The order of the low levels of CH₂⁶⁺ (line with spacings R and 2R, R = 1 bohr)

Two electrons move in the continuum around fixed nuclei: H(1), H(2) and C lie on a line in that order, with spacings R and 2R, where R = 1. In atomic units Ĥ = h₁ + h₂ + 1/r₁₂, with h = −∇²/2 − 1/r_H(1) − 1/r_H(2) − 6/r_C. Energies omit the nuclear repulsion, 1/1 + 6/2 + 6/3 = 6. The point group is C∞v, of whose rotations about the z axis only multiples of 45° are used to sort the states. Levels are numbered 1¹Σ⁺, 2¹Σ⁺, … in each sector. How much of their order can be proved?

Bounds are rounded outwards (lower ones down, upper ones up). Gaps come from the printed numbers.

The states of h below −1.42 are counted by the eigenvalues above 1 of its Birman–Schwinger kernel. Expanding that in 1950 Sturmians, with a bound on the rest, shows that eigenvalue number 33 is at most 0.988, so there are only 32: 12×σ + 6×π + 3×δ + φ. Gaussian orbitals |i⟩ approximate those, and 3×π + 6×σ + δ more allow for correlation. Bounds on their residuals prove h ≥ Σ eᵢ|i⟩⟨i| − 1.42(1 − P), where P projects on all 46. These are the main ones used below, with their radius about the centre of charge, their mean inverse distance from each kind of centre (which shows where they sit) and their e:

orbital | √⟨r²⟩ | ⟨1/r_H(1)⟩ | ⟨1/r_H(2)⟩ | ⟨1/r_C⟩ | e
1σ | 0.687 | 0.33 | 0.50 | 6.00 | −18.843
2σ | 0.863 | 0.42 | 0.72 | 1.43 | −5.580
1π | 1.08 | 0.33 | 0.49 | 1.50 | −5.314
3σ | 1.40 | 0.29 | 0.40 | 1.52 | −5.182
4σ | 1.7 | 0.97 | 1.44 | 0.62 | −3.918
2π | 1.7 | 0.46 | 0.65 | 0.67 | −2.999
5σ | 2.0 | 0.42 | 0.53 | 0.65 | −2.774
1δ | 1.8 | 0.32 | 0.44 | 0.69 | −2.729
6σ | 2.3 | 1.01 | 0.74 | 0.60 | −2.622

Without repulsion a configuration has its bare energy, the sum of its e. A state with an electron outside P is only known to lie above −18.843 − 1.42 = −20.263, a ceiling on every bound from these orbitals. Bazley's projection restores part of the repulsion: by Cauchy–Schwarz, 1/r₁₂ is at least the operator that is (Q r₁₂ Q)⁻¹ on a set Q of configurations and 0 elsewhere, so that replacement lowers every level. Here Q holds all 2116 products, and the true Ĥ in the same space gives upper bounds (29 s). Each gap is relative to the level's distance below the one-electron ion at −18.834.

level | leading configuration (uncertified) | its bare energy | lower | upper | gap
1¹Σ⁺ | (1σ)² 99% | −18.843 − 18.843 = −37.686 | −34.321 | −34.065 | 1.7%
1³Σ⁺ | 1σ 2σ 92% | −18.843 − 5.580 = −24.423 | −23.323 | −23.306 | 0.38%
2¹Σ⁺ | 1σ 2σ 90% | −18.843 − 5.580 = −24.423 | −23.208 | −23.169 | 0.90%
1³Π | 1σ 1π 97% | −18.843 − 5.314 = −24.157 | −22.884 | −22.862 | 0.55%
2³Σ⁺ | 1σ 3σ 94% | −18.843 − 5.182 = −24.025 | −22.840 | −22.820 | 0.50%
1¹Π | 1σ 1π 95% | −18.843 − 5.314 = −24.157 | −22.774 | −22.730 | 1.1%
3¹Σ⁺ | 1σ 3σ 94% | −18.843 − 5.182 = −24.025 | −22.701 | −22.653 | 1.3%
3³Σ⁺ | 1σ 4σ 93% | −18.843 − 3.918 = −22.761 | −22.184 | −22.167 | 0.51%
4¹Σ⁺ | 1σ 4σ 88% | −18.843 − 3.918 = −22.761 | −22.146 | −22.119 | 0.82%
2³Π | 1σ 2π 94% | −18.843 − 2.999 = −21.842 | −21.242 | −21.216 | 1.1%
2¹Π | 1σ 2π 92% | −18.843 − 2.999 = −21.842 | −21.229 | −21.199 | 1.3%
4³Σ⁺ | 1σ 5σ 92% | −18.843 − 2.774 = −21.617 | −21.048 | −21.022 | 1.2%
5¹Σ⁺ | 1σ 5σ 90% | −18.843 − 2.774 = −21.617 | −21.042 | −21.014 | 1.3%
1³Δ | 1σ 1δ 95% | −18.843 − 2.729 = −21.572 | −20.943 | −20.916 | 1.3%
1¹Δ | 1σ 1δ 95% | −18.843 − 2.729 = −21.572 | −20.942 | −20.914 | 1.3%
5³Σ⁺ | 1σ 6σ 91% | −18.843 − 2.622 = −21.465 | −20.939 | −20.914 | 1.2%

The same calculation puts every other level at −20.897 or above, so exactly 5·1 + 3·2 + 5·3 + 3·6 = 44 states lie lower, counting each level's spin and spatial degeneracy. The proved order is 1¹Σ⁺ < 1³Σ⁺ < 2¹Σ⁺ < 1³Π < 2³Σ⁺ < 1¹Π < 3¹Σ⁺ < 3³Σ⁺ < 4¹Σ⁺ < {2³Π, 2¹Π} < {4³Σ⁺, 5¹Σ⁺} < {1³Δ, 1¹Δ, 5³Σ⁺}, with overlapping enclosures in braces. Repulsion puts 2³Σ⁺ below 1¹Π, although 1σ 3σ starts 0.132 above 1σ 1π.

Separate Temple–Lehmann bounds with correlated Gaussians narrow 1¹Σ⁺ to [−34.0735427, −34.0735135], 1³Σ⁺ to [−23.30883, −23.30722] and 1³Π to [−22.86488, −22.86362].

Where one configuration makes up at least half of both a triplet and a singlet of the same symmetry, the best of these enclosures test Hund's rule. The means are those of the pure configuration in each spin:

configuration | levels | ⟨r₁₂⟩ | ⟨1/r₁₂⟩ | singlet − triplet | lower level
1σ 2σ | 1³Σ⁺, 2¹Σ⁺ | 1.01, 0.982 | 1.21, 1.41 | [0.09922, 0.13983] | triplet
1σ 1π | 1³Π, 1¹Π | 0.894, 0.848 | 1.36, 1.56 | [0.08962, 0.13488] | triplet
1σ 3σ | 2³Σ⁺, 3¹Σ⁺ | 0.968, 0.940 | 1.24, 1.48 | [0.119, 0.187] | triplet
1σ 4σ | 3³Σ⁺, 4¹Σ⁺ | 2.13, 2.13 | 0.580, 0.620 | [0.021, 0.065] | triplet
1σ 2π | 2³Π, 2¹Π | 1.87, 1.86 | 0.652, 0.674 | [−0.013, 0.043] | undecided
1σ 5σ | 4³Σ⁺, 5¹Σ⁺ | 1.96, 1.96 | 0.629, 0.646 | [−0.020, 0.034] | undecided
1σ 1δ | 1³Δ, 1¹Δ | 1.70, 1.70 | 0.689, 0.692 | [−0.026, 0.029] | undecided